Lowest level of a polyomino of 14 squares with free and repulsive walls

· · A B ·
· C D E F
G H I J K
L M N · ·

In the union of these 14 unit squares, a particle has the energy ∫|∇ψ|² + ∮αψ², so that ∂ψ/∂n + αψ = 0 on the boundary. Here α = 2 along the bottom of LMN; and α = 0 (free, or Neumann) on every other wall. Bound the lowest eigenvalue λ, in the continuum. Then bound the probabilities of some well-occupied squares.

Bounds, including those on probabilities, are rounded outwards (lower ones down, upper ones up). Gaps and the probabilities' ranges come from the printed bounds.

A constant ψ gives λ ≤ (2×3)/14 = 3/7. Along a straight run of squares, the energy per unit probability is at least the lowest level of an interval with the same length and end coefficients.

direction | runs | length | α at the ends | level ≥
along x | AB | 2 | 0, 0 | 0
along x | CDEF | 4 | 0, 0 | 0
along x | GHIJK | 5 | 0, 0 | 0
along x | LMN | 3 | 0, 0 | 0
along y | ADIN | 4 | 0, 2 | 0.1221
along y | BEJ | 3 | 0, 0 | 0
along y | CHM | 3 | 0, 2 | 0.2023
along y | FK | 2 | 0, 0 | 0
along y | GL | 2 | 0, 2 | 0.3997

No square's two runs are cheaper than B's, so slicing gives only λ ≥ 0.

From above, try a piecewise bilinear ψ with these corner values:

 ·  · 18 18 19  ·
 · 14 16 18 19 19
 8 11 13 16 18 19
 7  7  9 12 18 19
 2  3  3  3  ·  ·

Summed over A to N, ∫|∇ψ|² = (16 + 6 + 78 + 76 + 28 + 4 + 60 + 120 + 150 + 136 + 6 + 124 + 160 + 360)/6 = 662/3 and ∫ψ² = (11032 + 12324 + 6600 + 8968 + 11356 + 12658 + 2478 + 3660 + 5700 + 9280 + 12324 + 874 + 1168 + 1818)/36 = 25060/9. The integral of ψ² is 73/3 where α = 2. So λ ≤ 606/6265 ≤ 0.09673.

Hersch's method gives each shared edge its own number p, and adds p∫ψ² over that edge to the energy on one side and −p∫ψ² on the other, which changes nothing in total. Each square then separates into intervals with these Robin coefficients at their ends (α at walls), and λ is at least the lowest square's level. The table gives each interval's two coefficients and its ground state, with rounded constants and coordinates measured within the square, and adds up the exact levels, each rounded down.

square | x ends: ground state | y ends: ground state | level ≥
A | (0, −0.051): cosh(0.228x) | (0.147, 0): cos(0.374(1−y)) | −0.0519 + 0.1400 = 0.0881
B | (0.051, 0): cos(0.224(1−x)) | (0.038, 0): cos(0.194(1−y)) | 0.0501 + 0.0375 = 0.0876
C | (0, −0.217): cosh(0.483x) | (0.361, 0): cos(0.567(1−y)) | −0.2337 + 0.3214 = 0.0877
D | (0.217, −0.11): cos(0.283x − 0.65) | (0.182, −0.147): sin(0.0903y + 0.46) | 0.0802 + 0.0081 = 0.0883
E | (0.11, −0.071): cos(0.175x − 0.56) | (0.1, −0.038): cos(0.239y − 0.40) | 0.0307 + 0.0570 = 0.0877
F | (0.071, 0): cos(0.263(1−x)) | (0.019, 0): cos(0.137(1−y)) | 0.0693 + 0.0188 = 0.0881
G | (0, −0.325): cosh(0.603x) | (0.535, 0): cos(0.672(1−y)) | −0.3635 + 0.4518 = 0.0883
H | (0.325, −0.177): cos(0.294x − 0.84) | (0.568, −0.361): sin(0.0427y + 0.075) | 0.0861 + 0.0018 = 0.0879
I | (0.177, −0.358): cosh(0.510x + 0.36) | (0.728, −0.182): cos(0.590y − 0.89) | −0.2598 + 0.3485 = 0.0887
J | (0.358, −0.111): cos(0.437x − 0.69) | (0, −0.1): cosh(0.322y) | 0.1913 − 0.1035 = 0.0878
K | (0.111, 0): cos(0.327(1−x)) | (0, −0.019): cosh(0.138y) | 0.1070 − 0.0192 = 0.0878
L | (0, −0.166): cosh(0.419x) | (2, −0.535): sin(0.514y + 0.25) | −0.1757 + 0.2638 = 0.0881
M | (0.166, −0.236): cosh(0.334x + 0.54) | (2, −0.568): sin(0.447y + 0.22) | −0.1118 + 0.1994 = 0.0876
N | (0.236, 0): cos(0.467(1−x)) | (2, −0.728): sinh(0.360y + 0.18) | 0.2185 − 0.1296 = 0.0889

Hence λ ≥ 0.0876, set by B and M. Subdividing tightens this. Each row below uses the optimal p on its grid for the lower bound, and Rayleigh–Ritz with piecewise biquadratic functions for the upper one. Graded parts grow as 1:3:5:… from both ends.

parts per side | numbers p | functions | lower | upper | gap/upper | time
1 | 19 | 75 | 0.0880 | 0.0919 | 4.2% | 6 ms
2 equal | 94 | 261 | 0.0898 | 0.0915 | 1.9% | 10 ms
4 graded | 412 | 969 | 0.09072 | 0.09119 | 0.52% | 30 ms
8 graded | 1720 | 3729 | 0.09102 | 0.09115 | 0.14% | 0.1 s
16 graded | 7024 | 14625 | 0.091107 | 0.091139 | 0.035% | 0.5 s

Add a potential ±v where the ground state has probability P. As a trial state it gives λ(±v) ≤ λ ± vP, so with λ ≤ 0.091139, Hersch's lower bounds on λ(+v) and λ(−v) confine P.

place | v | λ(+v) ≥ | λ(−v) ≥ | proved range of P | best trial state
F | 0.02 | 0.093626 | 0.088498 | 12.4% to 13.3% | 12.8%
B | 0.02 | 0.093527 | 0.088602 | 11.9% to 12.7% | 12.3%
K | 0.02 | 0.093516 | 0.088602 | 11.8% to 12.7% | 12.3%
A | 0.02 | 0.093317 | 0.088813 | 10.8% to 11.7% | 11.3%